Choosing moments to bound the energy of a seven-site cluster with 10 bonds in the Hubbard model

The seven sites have one orbital each, and the 10 bonds are 1–2–3–4–5–6, 1–5, 1–6, 2–7, 3–6 and 4–6. The Hamiltonian is H = −t Σ hᵢⱼ + Σ εᵢnᵢ + U Σ nᵢ↑nᵢ↓, where hᵢⱼ = Σσ (c†ᵢσ cⱼσ + h.c.) hops along a bond. Here t = −1 and U = 8, so energies are in units of |t|. The site energy εᵢ is −2 on site 2, and 0 elsewhere.

E₀ is the lowest energy of this finite lattice model with nine electrons. Which of 10 families of constraints raise a lower bound on it most?

Bounds are rounded outwards (lower ones down, upper ones up), and in the table of candidates, shares between 1.5% and 2% are rounded down. Unless stated otherwise, gaps and percentages come from the printed numbers.

The one-electron levels are −3.133, −1.618, −1.207, −0.296, 0.587, 0.618 and 3.049, so nine free electrons leave an open shell, with one in the orbital at 0.587, at a total of −11.92. With the interaction, the best determinant found gives E₀ ≤ 7.90490, and a Lanczos vector of spin 1/2 over 735 determinants gives E₀ ≤ 6.99150. Their difference, 0.91340, serves as the correlation energy.

A ground state chosen with total Sᶻ = ½ makes the matrix ⟨A†B⟩ positive semidefinite for A, B in any list of operators, and has ⟨A†(Σnᵢ − 9)⟩ = ⟨A†(Sᶻ − ½)⟩ = 0, so the least ⟨H⟩ under these conditions is a lower bound. The first list has 1, cᵢσ, nᵢ, nᵢ↑nᵢ↓, cᵢ↑cᵢ↓, the spins Sᵢ and their adjoints. Averaging over the symmetry (1↔3, 4↔5) leaves 178 unknown moments, and the bound is 4.08318. No state has the optimal moments found. They make site 1 empty, single and double with probabilities p₀ = 0.000, p₁ = 1.000 and p₂ = 0.000, for which Cauchy–Schwarz limits √(⟨h₁₂⟩² + ⟨h₁₅⟩² + ⟨h₁₆⟩²) to √(8p₁)(√p₀ + √p₂) = 0.00, yet they have √(0.431² + 1.430² + 0.761²) = 1.68.

At site 1 the equations of motion are
  [c₁↑, H] = c₂↑ + c₅↑ + c₆↑ + 8n₁↓c₁↑,
  [n₁↓c₁↑, H] = 8n₁↓c₁↑ + (n₁↓c₂↑ − S⁻₁c₂↓ + c†₂↓c₁↑c₁↓) + (n₁↓c₅↑ − S⁻₁c₅↓ + c†₅↓c₁↑c₁↓) + (n₁↓c₆↑ − S⁻₁c₆↓ + c†₆↓c₁↑c₁↓).
They suggest some of these 10 candidates, each taken together with adjoints, spin-rotated images and i ↔ j:
- Hubbard operators: nᵢ↓cᵢ↑ on the 7 sites
- bond hops: c†ᵢσ cⱼσ′ on the 10 bonds
- bond pairs: cᵢσ cⱼσ′ on the 10 bonds
- spin-dressed electrons: Sᶻᵢcⱼ↑ + S⁻ᵢcⱼ↓ on the 10 bonds
- pair-dressed holes: c†ⱼ↓cᵢ↑cᵢ↓ on the 10 bonds
- spin-dressed Hubbard operators: Sᶻᵢ(nⱼ↓ − ½)cⱼ↑ + S⁻ᵢ(nⱼ↑ − ½)cⱼ↓ on the 10 bonds
- distant spin dressings: Sᶻᵢcₖ↑ + S⁻ᵢcₖ↓ on the 8 pairs i, k two bonds apart
- two-site density matrices: ρ ⪰ 0 on the 10 bonds
- three-site density matrices: ρ ⪰ 0 on the 15 connected triples
- stationarity conditions: ⟨[H, A†B]⟩ = 0, true of any eigenstate, for A and B of the form cᵢ↑ or nᵢ↓cᵢ↑

Each round tries every candidate left. The table gives the share of the remaining gap that it closes, and the best is kept. A row ends when its family is kept. We stop after six rounds. Figures for sets whose bounds aren't printed use unrounded values.

candidate | round 1 | round 2 | round 3 | round 4 | round 5 | round 6
Hubbard operators | 65%
bond hops | 54% | 10% | 8% | 4% | 13% | 1%
bond pairs | 23% | 0.3% | <0.1% | 0% | 0.1% | 1%
spin-dressed electrons | 0% | 66%
pair-dressed holes | 40% | 9% | 13% | 13% | 8% | 13%
spin-dressed Hubbard operators | 0.1% | 27% | 36% | 37%
distant spin dressings | 0% | 44% | 39%
two-site density matrices | 30% | 13% | 4% | 3% | 10% | 0%
three-site density matrices | 62% | 56% | 33% | 27% | 32%
stationarity conditions | 0% | 3% | 1% | 1.5% | 3% | 4%

round | added | moments | largest block | seconds for the kept set | E₀ ≥ | gap/correlation energy
1 | Hubbard operators | 252 | 14 | 0.09 | 5.97916 | 111%
2 | spin-dressed electrons | 638 | 21 | 0.5 | 6.64659 | 38%
3 | distant spin dressings | 1154 | 30 | 1.7 | 6.78165 | 23%
4 | spin-dressed Hubbard operators | 1873 | 41 | 5.5 | 6.86025 | 14%
5 | three-site density matrices | 2668 | 41 | 17 | 6.90268 | 9.7%
6 | pair-dressed holes | 3363 | 52 | 23 | 6.91379 | 8.5%

The spin-dressed electrons work together with the Hubbard operators: they raise the bound by under 0.001 in round 1, but by 0.66743 in round 2. Once the spin-dressed electrons are in, the gain from three-site density matrices falls from 0.567 to 0.114. Leaving one family out of the final set multiplies its gap by 4.6 (Hubbard operators), 2.6 (spin-dressed electrons), 1.48 (distant spin dressings), 1.58 (spin-dressed Hubbard operators), 1.56 (three-site density matrices) and 1.14 (pair-dressed holes).

Here are some uncertified moments of the optima found, beside the symmetry-averaged trial state's. Spin correlations are left out where the energy needn't fix them yet.

moment | round 1 | round 2 | round 6 | trial state
⟨n₁⟩ | 1.202 | 1.197 | 1.192 | 1.197
⟨n₂⟩ | 1.565 | 1.617 | 1.621 | 1.591
⟨n₄⟩ | 1.278 | 1.246 | 1.258 | 1.288
⟨n₆⟩ | 1.361 | 1.362 | 1.359 | 1.337
⟨n₇⟩ | 1.115 | 1.135 | 1.120 | 1.103
⟨n₁↑n₁↓⟩ | 0.215 | 0.218 | 0.213 | 0.216
⟨n₂↑n₂↓⟩ | 0.566 | 0.622 | 0.629 | 0.601
⟨n₄↑n₄↓⟩ | 0.294 | 0.267 | 0.282 | 0.312
⟨n₆↑n₆↓⟩ | 0.388 | 0.385 | 0.385 | 0.365
⟨n₇↑n₇↓⟩ | 0.119 | 0.141 | 0.127 | 0.110
⟨h₁₂⟩ | −0.611 | −0.600 | −0.592 | −0.631
⟨h₁₅⟩ | −0.813 | −0.708 | −0.657 | −0.578
⟨h₁₆⟩ | −0.726 | −0.635 | −0.600 | −0.560
⟨h₂₇⟩ | −0.862 | −0.755 | −0.727 | −0.726
⟨h₄₅⟩ | −0.778 | −0.662 | −0.669 | −0.785
⟨S₁·S₂⟩ | – | −0.030 | −0.035 | −0.028
⟨S₁·S₅⟩ | – | −0.174 | −0.145 | −0.028
⟨S₁·S₆⟩ | – | −0.103 | −0.089 | −0.103
⟨S₂·S₇⟩ | – | −0.135 | −0.136 | −0.168

The mean occupations per one-electron orbital, each rounded on its own, are:

level | round 1 | round 2 | round 6 | trial state
−3.133 | 1.992 | 1.968 | 1.960 | 1.953
−1.618 | 1.996 | 1.905 | 1.864 | 1.884
−1.207 | 1.907 | 1.905 | 1.882 | 1.855
−0.296 | 1.362 | 1.431 | 1.436 | 1.412
0.587 | 0.730 | 0.700 | 0.705 | 0.644
0.618 | 0.861 | 0.847 | 0.910 | 1.003
3.049 | 0.152 | 0.245 | 0.242 | 0.249

With the multipliers checked in interval arithmetic, the families kept give 6.91379 ≤ E₀ ≤ 6.99150. For other values of U, here is the bracket with the first list and Hubbard operators, and the share of it that one more family closes.

U | −8 | −2 | 1 | 2 | 4 | 16
E₀ ≤ | −40.109 | −18.168 | −9.125 | −6.551 | −1.799 | 23.614
E₀ ≥ | −41.145 | −18.610 | −9.320 | −6.987 | −2.535 | 22.433
bond hops | 16% | 14% | 8% | 10% | 11% | 8%
bond pairs | 0% | 1% | 0% | 0% | 0.1% | 0.4%
spin-dressed electrons | 22% | 24% | 57% | 61% | 65% | 65%
pair-dressed holes | 36% | 27% | 18% | 14% | 12% | 7%
spin-dressed Hubbard operators | 10% | 12% | 13% | 16% | 20% | 40%
distant spin dressings | 14% | 25% | 46% | 42% | 42% | 40%
two-site density matrices | 25% | 12% | 7% | 10% | 12% | 14%
three-site density matrices | 68% | 52% | 36% | 43% | 50% | 61%
stationarity conditions | 6% | 3% | 1% | 1% | 2% | 3%